Kerr modes with hopping on an infinite chain with third-neighbour bonds

The a are boson annihilation operators, with no limit on the numbers n = a†a. H is the sum of h over all shifts of the site numbers. Enclose the ground-state energy per site, e₀, for
  (a) h = −4a₁†a₁ + a₁†²a₁² − (2a₁ + 3a₂†a₁ + 3a₄†a₁ + h.c.)
  (b) h = −4a₁†a₁ + a₁†²a₁² − (12a₁ + 2a₂†a₁ + a₄†a₁ + h.c.)
  (c) h = 4a₁†a₁ + 3a₁†²a₁² − (12a₁ + a₂†a₁ + a₄†a₁ + h.c.)
  (d) h = −2a₁†a₁ + 2a₁†²a₁² − (4a₁ + a₂†a₁ + 3a₄†a₁ + h.c.)

(a) With |A|² = A†A, put each term that changes the n's into a square:
  3|a₁ − a₂|² = 3a₁†a₁ + 3a₂†a₂ − (3a₂†a₁ + h.c.)
  3|a₁ − a₄|² = 3a₁†a₁ + 3a₄†a₄ − (3a₄†a₁ + h.c.)
  (2/3)|−3 + a₁|² = 6 + (2/3)a₁†a₁ − (2a₁ + h.c.)
Since a†²a² = n(n − 1), what is left, up to shifts, is −6 and a function of each whole number n:
  n₁(n₁ − 1) − (50/3)n₁ ≥ −78, at n₁ = 9
The squares are nonnegative, so adding all this gives e₀ ≥ −84.

For an upper bound, take coherent states with α = (3) in every cell, which replace each a and a† by its α. Then ⟨h⟩ = −4·9 + 81 − 4·3 − 6·9 − 6·9 = −75.

Hence −84 ≤ e₀ ≤ −75, a gap of 12% of the trial energy's depth below the vacuum (at 0).

(b) Take
  2|a₁ − a₂|² = 2a₁†a₁ + 2a₂†a₂ − (2a₂†a₁ + h.c.)
  |a₁ − a₄|² = a₁†a₁ + a₄†a₄ − (a₄†a₁ + h.c.)
  4|−3 + a₁|² = 36 + 4a₁†a₁ − (12a₁ + h.c.)
What is left, up to shifts, is −36 and
  n₁(n₁ − 1) − 14n₁ ≥ −56, at n₁ = 7
So e₀ ≥ −92.

For an upper bound, take coherent states with α = (2.5) in every cell. Then ⟨h⟩ = −4·6.25 + 39.0625 − 24·2.5 − 4·6.25 − 2·6.25 = −83.4375.

Hence −92 ≤ e₀ ≤ −83.4375, a gap of 10% of the trial energy's depth below the vacuum (at 0).

(c) Take
  |a₁ − a₂|² = a₁†a₁ + a₂†a₂ − (a₂†a₁ + h.c.)
  |a₁ − a₄|² = a₁†a₁ + a₄†a₄ − (a₄†a₁ + h.c.)
  2|−3 + 2a₁|² = 18 + 8a₁†a₁ − (12a₁ + h.c.)
What is left, up to shifts, is −18 and
  3n₁(n₁ − 1) − 8n₁ ≥ −10, at n₁ = 2
So e₀ ≥ −28.

For an upper bound, take coherent states with α = (1.2) in every cell. Then ⟨h⟩ = 4·1.44 + 3·2.0736 − 24·1.2 − 2·1.44 − 2·1.44 = −22.5792.

Hence −28 ≤ e₀ ≤ −22.5792, a gap of 24% of the trial energy's depth below the vacuum (at 0).

(d) Take
  |a₁ − a₂|² = a₁†a₁ + a₂†a₂ − (a₂†a₁ + h.c.)
  3|a₁ − a₄|² = 3a₁†a₁ + 3a₄†a₄ − (3a₄†a₁ + h.c.)
  2|−2 + a₁|² = 8 + 2a₁†a₁ − (4a₁ + h.c.)
What is left, up to shifts, is −8 and
  2n₁(n₁ − 1) − 12n₁ ≥ −24, at n₁ = 3
So e₀ ≥ −32.

For an upper bound, take coherent states with α = (1.8) in every cell. Then ⟨h⟩ = −2·3.24 + 2·10.4976 − 8·1.8 − 2·3.24 − 6·3.24 = −25.8048.

Hence −32 ≤ e₀ ≤ −25.8048, a gap of 24% of the trial energy's depth below the vacuum (at 0).